A Peierls distortion of the attractive Hubbard model on the chain at n = 1

Spin-½ electrons move on an infinite one-dimensional lattice with sites A and B in each cell. Each cell's bonds, with the far end's cell offset in brackets, are A–B, B–A(1). Each site has two bonds.

  H = −Σ_bonds t T_ij + Σ_sites (U/2) q_i²,

with T_ij = Σ_σ (c†_iσ c_jσ + h.c.) and q_i = n_i − 1. Here t = 1 and U = −4. There is n = 1 electron per site, and e is the ground-state energy per site. A static distortion multiplies t by 1 + u on A–B, and by 1 − u on B–A(1), at an elastic cost Ku² per site, with |u| ≤ 1. For which K does the minimum of Φ = e(u) + Ku² provably lie at u ≠ 0, and where?

Bounds on e, Φ and |u| are rounded outwards (lower ones down, upper ones up), and the limits on K down. Gaps come from the printed numbers.

Lower bounds come from Anderson's argument. In a symmetry-averaged state equivalent terms have equal means, so one cell of H has the same mean as any cluster operator h with the same total coefficient for each type of term. That mean is at least the lowest level of h over all particle numbers. All sites are equivalent. At u ≠ 0 only the symmetries that keep the distortion count, so some types split. The coefficients are optimized on the sites A0 B0 A1 B1, and then on A0 B0 A1 B1 A2 B2 A3 B3, there with T_ij and S_i·S_j allowed on further pairs (S_i the spin at i), in 6 s a point. Sites are named by position, so B1 is site B of cell 1. Upper bounds are from matrix-product states of bond dimension up to 56. The gap between the two is given relative to the energy 0.5736 that the undistorted trial state gains over uncorrelated sites, filled at random so as to minimize just the on-site terms. At u = 0 these have energy −2.0000.

At u = 0, with sites numbered from 1 as listed, the coefficients on four sites round to
  h = −(T_12 + T_34)/2 − T_23 − 0.35(q_1² + q_4²)/2 − 3.65(q_2² + q_3²)/2.
With 0, 1, 2, … electrons the lowest levels are about −4.00, −4.10, −5.15, −5.13, −5.360, −5.13, −5.15, −4.10, −4.00. The proved minimum gives e ≥ −5.3603/2 ≥ −2.6802.

At u = 0.5, the coefficients on four sites round to
  h = −1.5(T_12 + T_34)/2 − 0.5 T_23 − 0.71(q_1² + q_4²)/2 − 3.29(q_2² + q_3²)/2.
The levels are about −4.00, −4.10, −4.99, −5.05, −5.709, −5.05, −4.99, −4.10, −4.00. The proved minimum gives e ≥ −5.7087/2 ≥ −2.8544.

The table's other lower bounds, including all those on 8 sites, come from separate certificates that are not shown. Unless stated otherwise, what follows uses the better lower bound in each row.
u | lower bound, 4 sites | lower bound, 8 sites | upper bound | gap
0 | −2.6802 | −2.5915 | −2.5736 | 3.1%
0.1 | −2.6884 | −2.6085 | – | –
0.2 | −2.7122 | −2.6490 | −2.6453 | 0.65%
0.3 | −2.7494 | −2.7022 | −2.7003 | 0.33%
0.4 | −2.7974 | −2.7636 | −2.7627 | 0.16%
0.5 | −2.8544 | −2.8314 | −2.8309 | 0.087%
0.6 | −2.9189 | −2.9044 | −2.9042 | 0.035%
0.8 | −3.0668 | −3.0633 | −3.0632 | 0.017%
1 | −3.2361 | −3.2361 | – | –

The lattice distorts if some trial state has Φ below the lower bound at u = 0:
  u = 0.2: (−2.5915 + 2.6453)/0.2² proves it for K < 1.345
  u = 0.3: (−2.5915 + 2.7003)/0.3² proves it for K < 1.208
  u = 0.4: (−2.5915 + 2.7627)/0.4² proves it for K < 1.070
  u = 0.5: (−2.5915 + 2.8309)/0.5² proves it for K < 0.957
  u = 0.6: (−2.5915 + 2.9042)/0.6² proves it for K < 0.868
  u = 0.8: (−2.5915 + 3.0632)/0.8² proves it for K < 0.737
So u ≠ 0 for every K < 1.345. The bound from four sites would reach K < 0.622. If the trial energy at u = 0 were exact, the limit would be 1.792.

A symmetry reverses u, and e is concave in u since H is linear in it. So between grid points e lies above the chords of the lower bounds. At K = 1.1 the best trial state has Φ ≤ −2.6453 + 1.1 × 0.2² ≤ −2.6013.
range of u | slope of the chord | Φ is at least | verdict
0 to 0.1 | −0.17 | −2.5981 | excluded
0.1 to 0.2 | −0.405 | −2.6053 | possible
0.2 to 0.3 | −0.532 | −2.6070 | possible
0.3 to 0.4 | −0.614 | −2.6032 | possible
0.4 to 0.5 | −0.678 | −2.5876 | excluded
0.5 to 0.6 | −0.73 | −2.5564 | excluded
0.6 to 0.8 | −0.7945 | −2.5084 | excluded
0.8 to 1 | −0.864 | −2.3593 | excluded
Solving for the crossings, and rounding outwards, leaves 0.12 ≤ |u| ≤ 0.33.

At K = 0.74, u = 0.5 gives Φ ≤ −2.6459, which leaves 0.4 ≤ |u| ≤ 0.53. At K = 2, u = 0 gives Φ ≤ −2.5736, which leaves |u| ≤ 0.19. At K = 7, u = 0 gives Φ ≤ −2.5736, which leaves |u| ≤ 0.07.